The monomer–dimer gas on a three-dimensional net with coordination 2, 3 and 4

The infinite net has sites A to E in each cell (r₁,r₂,r₃). The bonds are A–B, A–E(0,0,−1), B–C, B–C(1,0,0), B–D, C–D(0,−1,0), D–E, D–E(−1,0,0) and their translates, where a bare letter means cell 0. Dimers cover bonds, no two sharing a site, with activity z = 1/2. Bound the pressure p = lim (ln Z)/N per site.

Bounds are rounded outwards (lower ones down, upper ones up). Gaps and percentages come from the printed numbers.

By Heilmann–Lieb the matching polynomial's roots are real, with squares x ≤ 4(4 − 1) = 12. So p is the mean of g(x) = ½ ln(1 + (1/2)x), whose derivatives alternate in sign. By Godsil, ⟨xᵏ⟩ counts closed walks of length 2k on the tree of self-avoiding paths.

From A, the paths of 1, 2, … steps number 2, 5, 13, 32, 70, and the closed walks of 2, 4, … steps 2, 2² + 3 + 2 = 9, 2³ + 2×2×5 + 3² + 2² + 13 = 54, then 373 and 2784.
From B, the paths of 1, 2, … steps number 4, 8, 20, 46, 100, and the closed walks of 2, 4, … steps 4, 4² + 1 + 2×2 + 3 = 24, 4³ + 2×4×8 + 1² + 2×2² + 3² + 20 = 166, then 1238 and 9668.
From C, the paths of 1, 2, … steps number 3, 9, 19, 41, 100, and the closed walks of 2, 4, … steps 3, 3² + 3×3 = 18, 3³ + 2×3×9 + 3×3² + 19 = 127, then 962 and 7595.
From D, the paths of 1, 2, … steps number 4, 9, 19, 46, 104, and the closed walks of 2, 4, … steps 4, 4² + 3 + 3×2 = 25, 4³ + 2×4×9 + 3² + 3×2² + 19 = 176, then 1319 and 10294.
From E, the paths of 1, 2, … steps number 3, 7, 17, 37, 90, and the closed walks of 2, 4, … steps 3, 3² + 1 + 2×3 = 16, 3³ + 2×3×7 + 1² + 2×3² + 17 = 105, then 760 and 5815.
With two rings of 6 bonds per cell, the mean first departs from that on the tree of all non-reversing paths at k = 6: 58024 − 12×2/5 = 290096/5.

For k = 0, 1, …, the moments mₖ = ⟨xᵏ⟩ begin 1, 16/5, 92/5, 628/5, 4652/5, 36156/5, 290096/5, 2381108/5. The means of (12 − x)xᵏ begin 44/5, 20, 476/5, 2884/5, 19668/5, 143776/5.

A Gauss, Radau or Lobatto rule replaces the spectrum by a few weighted nodes with the same moments up to order K, fixing none, one or both ends of x's range as nodes. The others are the roots of a polynomial that is orthogonal under the weight which vanishes at those ends. The rule integrates a Hermite interpolant of g, whose remainder has one sign, so rules with a node at 0 give lower bounds and the others upper bounds.
K = 1: Lobatto gives (11/15) g(0) + (4/15) g(12), so p ≥ 0.259.
   Gauss gives g(16/5), so p ≤ 0.478.
K = 2: Radau gives (51/115) g(0) + (64/115) g(23/4), so p ≥ 0.376.
   Radau gives (484/535) g(25/11) + (51/535) g(12) ≈ 0.3434 + 0.0927, so p ≤ 0.437.
K = 3: Lobatto gives (228/595) g(0) + 0.5803 g(119/25) + (33/905) g(12) ≈ 0 + 0.353 + 0.035, so p ≥ 0.388.
   Gauss, from the roots of 17x² − 139x + 132, gives 0.6485 g(1.097) + 0.3515 g(7.080) ≈ 0.142 + 0.266, so p ≤ 0.408.
K = 4: Radau, from the roots of 33x² − 347x + 700, gives (246/875) g(0) + 0.473684 g(2.72183) + 0.245173 g(7.79332) ≈ 0 + 0.203459 + 0.194735, so p ≥ 0.3981.
   Radau, from the roots of 57x² − 413x + 322, gives 0.591525 g(0.888651) + 0.39471 g(6.3570) + (123/8935) g(12) ≈ 0.10873 + 0.28221 + 0.01339, so p ≤ 0.4044.
K = 5: Lobatto, from the roots of 1932x² − 18563x + 32641, gives 0.2551 g(0) + 0.45359 g(2.317) + 0.28610 g(7.291) + 0.0052513 g(12) ≈ 0 + 0.1745 + 0.2197 + 0.0051, so p ≥ 0.3993.
   Gauss, from the roots of 492x³ − 6365x² + 20179x − 9252, gives 0.4681 g(0.5498) + 0.35218 g(4.1548) + 0.179705 g(8.23243) ≈ 0.05684 + 0.19794 + 0.14668, so p ≤ 0.4015.
K = 6: Radau, from the roots of 13878x³ − 212577x² + 916589x − 961768, gives 0.2049 g(0) + 0.383883 g(1.55026) + 0.274671 g(5.24619) + 0.136591 g(8.52110) ≈ 0 + 0.110150 + 0.176796 + 0.113387, so p ≥ 0.40033.
   Radau, from the roots of 62442x³ − 750747x² + 2147542x − 851849, gives 0.43471 g(0.47126) + 0.34885 g(3.6753) + 0.21445 g(7.8766) + 0.0019933 g(12) ≈ 0.04599 + 0.18192 + 0.17124 + 0.00194, so p ≤ 0.40109.

Gaps are relative to the last row's midpoint, p ≈ 0.401, and some odd K are skipped.
K | p ≥ | p ≤ | gap/p
6 | 0.40033 | 0.40109 | 0.19%
7 | 0.40046 | 0.40074 | 0.070%
8 | 0.400588 | 0.400687 | 0.025%
10 | 0.400623 | 0.400637 | 0.0035%
12 | 0.4006278 | 0.4006298 | 0.00050%
14 | 0.40062848 | 0.40062877 | 7.2×10⁻⁵%
These rules and 16 exact moments took 0.6 s. The Mayer series begins 4/5 − 23/20 + 157/60 − 1163/160 ≈ −5.002, with growing terms. At K = 8, knowing only x ≤ 24 gives p ≤ 0.400709, and having no ceiling p ≤ 0.400732, which multiply the gap by 1.2 and 1.5.

The covered share of the sites is ρ = ⟨zx/(1 + zx)⟩. Its derivatives in x alternate too, and the rules without the top node are Padé approximants. These are the first few.
ρ ≤ 16z/(5 + 16z) ≤ 0.6154
ρ ≥ 64z/(20 + 115z) ≥ 0.4129
ρ ≤ (272z + 660z²)/(85 + 695z + 660z²) ≤ 0.5038
ρ ≥ (528z + 2516z²)/(165 + 1735z + 3500z²) ≥ 0.4681
ρ ≤ (7872z + 56576z² + 46260z³)/(2460 + 31825z + 100895z² + 46260z³) ≤ 0.4833
K = 14 gives 0.4789152 ≤ ρ ≤ 0.4789188. The Bethe approximation, which ignores rings, gives p ≈ 0.4006212, and that lies 0.0018% of p below the lower bound.